Two spinless fermions on a ring with a lattice of four wells

Two spinless fermions (ħ = m = 1) move in the continuum on a ring of circumference 10, with −5 ≤ x ≤ 5, in the potential v(x) = −0.5 cos(πx/1.25). They have the Gaussian repulsion w(r) = 4 exp(−4r²) along the chord r = (10/π)|sin(πΔx/10)|. E is the lowest level without flux. What does a flux Φ of half a quantum do?

Bounds, including those on one-particle levels, are rounded outwards (lower ones down, upper ones up). Gaps come from the printed numbers.

The lowest one-particle levels are:
Φ | orbital | free wavenumber | energy to first order in v | certified at least
0 | 1 | 0 | 0 + 0 | −0.03916
0 | 2, 3 | ±(1/5)π | 0.19739 + 0 ± 0 | 0.14584, 0.14584
0 | 4, 5 | ±(2/5)π | 0.78957 + 0 ± 0.25000 | 0.53005, 1.02927
½ | 1, 2 | ±(1/10)π | 0.04935 + 0 ± 0 | 0.00767, 0.00767
½ | 3, 4 | ±(3/10)π | 0.44413 + 0 ± 0 | 0.36074, 0.36074
Dropping w gives E ≥ −0.03916 + 0.14584 = 0.10668.

A preliminary trial state gives E ≤ 0.12. Bazley's inequality w ≥ P[P(w + c)⁻¹P]⁻¹P − c holds for any projection P and shift c > 0. If P keeps the orbital products with energy under the cutoff 0.12 + c, all others stay at or above 0.12, and a finite matrix gives the bound. For the orbitals (1,2) alone, ⟨w⟩ ≈ 0.372 − 0.364 ≈ 0.008 would become 1/6.597 − 0.15 ≈ 0.002 at c = 0.15. The cutoff 0.27 keeps (1,2) and (1,3), where 1/(w + 0.15) ≈ [[6.597, 0], [0, 6.597]]. From unrounded entries and orbital energies, H becomes [[0.108, 0], [0, 0.108]], which gives 0.108.

Rayleigh–Ritz gives upper bounds, and gaps are relative to w's effect, 0.00634.
c | cutoff | states | lower | upper | gap | time
0.15 | 0.27 | 2 | 0.1082 | 0.1148 | 104% | 30 ms
1 | 1.12 | 7 | 0.1107 | 0.1144 | 58% | 30 ms
3 | 3.12 | 21 | 0.1121 | 0.1137 | 25% | 30 ms
10 | 10.12 | 75 | 0.11292 | 0.11320 | 4.4% | 40 ms
30 | 30.12 | 232 | 0.1130169 | 0.1130235 | 0.10% | 80 ms
So 0.1130169 ≤ E ≤ 0.1130235.

The same method encloses the other state.
state | bound without w | main orbitals and weight | lower | upper | minus E
lowest level at Φ = ½ | 0.01534 | degenerate | 0.0217255 | 0.0217321 | [−0.0912980, −0.0912848]
The flux lowers the ground state by between 0.0912848 and 0.0912980.

Other repulsions give:
w | ground state at Φ = 0 | at Φ = ½ | shift
0.4 exp(−4r²) | [0.10747, 0.10748] | [0.01613, 0.01614] | [−0.09135, −0.09133]
exp(−4r²) | [0.10856, 0.10858] | [0.01724, 0.01725] | [−0.09134, −0.09131]
2 exp(−4r²) | [0.11022, 0.11023] | [0.01891, 0.01892] | [−0.09132, −0.09130]
6 exp(−4r²) | [0.11529, 0.11531] | [0.02402, 0.02403] | [−0.09129, −0.09126]